Lehmann's bounds on three ³Σ⁺ levels of two electrons on three charges 5/4 (line with spacings R and 3R/2, R = 2.5 bohr)

Two electrons move in the continuum around fixed point charges: X(1), X(2) and X(3) lie on a line in that order, with spacings R and 3R/2, where R = 2.5. In atomic units Ĥ = h₁ + h₂ + 1/r₁₂, with h = −∇²/2 − (5/4)/r_X(1) − (5/4)/r_X(2) − (5/4)/r_X(3). Energies omit the Coulomb energy among the centres, (25/16)/2.5 + (25/16)/3.75 + (25/16)/6.25 ≈ 1.292. The point group is C∞v, of whose rotations about the z axis only multiples of 45° are used to sort the states. In the sector ³Σ⁺ (totally symmetric), the levels are E₀ ≤ E₁ ≤ …, with each multiplet counted once. Enclose the lowest few together.

Energy bounds are rounded outwards (lower ones and ρ down, upper ones up), and certified gaps are rounded up. Heights above E₀ and their percentages come from the printed bounds.

The states of h below −0.442 are counted by the eigenvalues above 1 of its Birman–Schwinger kernel. Expanding that in 1155 Sturmians, with a bound on the rest, shows that eigenvalue number 18 is at most 0.973, so there are only 17: 7×σ + 4×π + δ. Gaussian orbitals |i⟩ approximate those, and 5×σ + 3×π + δ more allow for correlation. Bounds on their residuals prove h ≥ Σ eᵢ|i⟩⟨i| − 0.442(1 − P), where P projects on all 30. These are the main ones used below, with their radius about the centre of charge, their mean inverse distance from each kind of centre (which shows where they sit) and their e:

orbital | √⟨r²⟩ | ⟨1/r_X(1)⟩ | ⟨1/r_X(2)⟩ | ⟨1/r_X(3)⟩ | e
1σ | 1.94 | 0.66 | 1.04 | 0.24 | −1.6713
2σ | 2.90 | 0.84 | 0.56 | 0.44 | −1.3793
3σ | 3.30 | 0.38 | 0.44 | 1.00 | −1.2982
4σ | 3.4 | 0.27 | 0.45 | 0.39 | −0.7510
5σ | 3.7 | 0.39 | 0.38 | 0.26 | −0.6637
6σ | 5.3 | 0.36 | 0.26 | 0.20 | −0.5827
7σ | 5.7 | 0.20 | 0.24 | 0.33 | −0.5423

Without repulsion a configuration has its bare energy, the sum of its e. A state with an electron outside P is only known to lie above −1.6713 − 0.442 = −2.1133, a ceiling on every bound from these orbitals. Bazley's projection restores part of the repulsion: by Cauchy–Schwarz, 1/r₁₂ is at least the operator that is (Q r₁₂ Q)⁻¹ on a set Q of configurations and 0 elsewhere, so that replacement lowers every level.

Alone in Q, a configuration is lifted by 1/⟨r₁₂⟩, which is less than its true ⟨1/r₁₂⟩, while the others stay at their bare energies. The lowest few are:

sector | configuration | bare | ⟨r₁₂⟩ | bare + 1/⟨r₁₂⟩ | ⟨1/r₁₂⟩
³Σ⁺ | 1σ 2σ | −1.6713 − 1.3793 = −3.0506 | 3.376 | −2.75 | 0.347
³Σ⁺ | 1σ 3σ | −1.6713 − 1.2982 = −2.9695 | 4.108 | −2.73 | 0.282
³Σ⁺ | 2σ 3σ | −1.3793 − 1.2982 = −2.6775 | 5.392 | −2.49 | 0.213
³Σ⁺ | 1σ 4σ | −1.6713 − 0.7510 = −2.4223 | 3.777 | −2.16 | 0.315
³Σ⁺ | 1σ 5σ | −1.6713 − 0.6637 = −2.3350 | 3.728 | −2.07 | 0.326
³Σ⁺ | 1σ 6σ | −1.6713 − 0.5827 = −2.2540 | 4.782 | −2.04 | 0.247
³Σ⁺ | 1σ 7σ | −1.6713 − 0.5423 = −2.2136 | 6.054 | −2.05 | 0.202

That projection supplies a ρ ≤ Eₙ. Take the lowest n Ritz functions ψ of K correlated Gaussians, with upper bounds λ and residuals r = (Ĥ − λ)ψ. If their matrix of (Ĥ − x)(Ĥ − ρ) has k negative eigenvalues, then at least k levels lie between x and ρ, so Eₙ₋ₖ > x. That is Lehmann's bound. Even with half its kinetic energy, h is certified to stay above −2.8. So with T the electrons' kinetic energy and any s > 0, Ĥ + c ≥ (T + s)/2 for c = 5.6 + s/2. Dividing the product by Ĥ + c gives a weighted bound, in which (ρ + c)μ takes the place of ‖r‖² when x is near λ, for a certified μ ≥ 2⟨r|(T + s)⁻¹|r⟩. For comparison, "one by one" estimates the gap from applying that to single functions from the top down, each taking as its ρ the better of the result for the level above and Bazley's bound on it.

³Σ⁺ has 12·11/2 (σ⊗σ) + 7·6/2 (π⊗π) + 2·1/2 (δ⊗δ) = 88 configurations. With Q made from the lowest orbitals:

orbitals | size of Q | E₀ ≥ | E₁ ≥ | E₂ ≥ | E₃ ≥
2 | 1 | −2.9695 | −2.7545 | −2.6775 | −2.4223
3 | 3 | −2.7832 | −2.6699 | −2.4752 | −2.4223
8 | 7 | −2.7815 | −2.6647 | −2.4714 | −2.3350
11 | 22 | −2.7796 | −2.6597 | −2.4663 | −2.1530
17 | 27 | −2.7796 | −2.6593 | −2.4662 | −2.1521
23 | 47 | −2.7785 | −2.6565 | −2.4641 | −2.1476
30 | 88 | −2.7774 | −2.6482 | −2.4624 | −2.1437

Take n = 3, ρ = −2.144, s = 1 and c = 6.1. In brackets is each Ritz value's gap to its weighted lower bound, with both rounded outwards:

K | λ₀ | λ₁ | λ₂ | seconds
12 | −2.740 (0.600) | −2.619 (0.489) | −2.415 (0.506) | 0.2
24 | −2.7691 (0.0871) | −2.635 (0.130) | −2.451 (0.231) | 0.5
48 | −2.7745 (0.0173) | −2.6417 (0.0299) | −2.4588 (0.0428) | 1.1
96 | −2.7756 (0.0019) | −2.6431 (0.0042) | −2.4601 (0.0055) | 3.4
192 | −2.77570 (0.00022) | −2.64330 (0.00041) | −2.46032 (0.00059) | 15
384 | −2.775720 (0.000024) | −2.643319 (0.000043) | −2.460340 (0.000067) | 61

At K = 384, the certified gaps compare with the estimates from the matrix's diagonal alone:

level | ‖r‖²/(ρ − λ) | unweighted gap | μ(ρ + c)/(ρ − λ) | weighted gap | one by one
E₀ | 0.0268/0.631720 ≈ 0.042 | 0.043 | 3.59×10⁻⁶·3.956/0.631720 ≈ 2.2×10⁻⁵ | 0.000024 | 9.4×10⁻⁵
E₁ | 0.0282/0.499319 ≈ 0.056 | 0.057 | 5.39×10⁻⁶·3.956/0.499319 ≈ 4.3×10⁻⁵ | 0.000043 | 0.00011
E₂ | 0.0343/0.316340 ≈ 0.11 | 0.11 | 5.28×10⁻⁶·3.956/0.316340 ≈ 6.6×10⁻⁵ | 0.000067 | 6.6×10⁻⁵

level | leading configurations (uncertified) | best enclosure | height above E₀
E₀ | 1σ 2σ 55%, 1σ 3σ 40% | [−2.775744, −2.775720] | —
E₁ | 1σ 3σ 57%, 1σ 2σ 41% | [−2.643362, −2.643319] | [0.132358, 0.132425] (±0.025%)
E₂ | 2σ 3σ 96% | [−2.460407, −2.460340] | [0.315313, 0.315404] (±0.014%)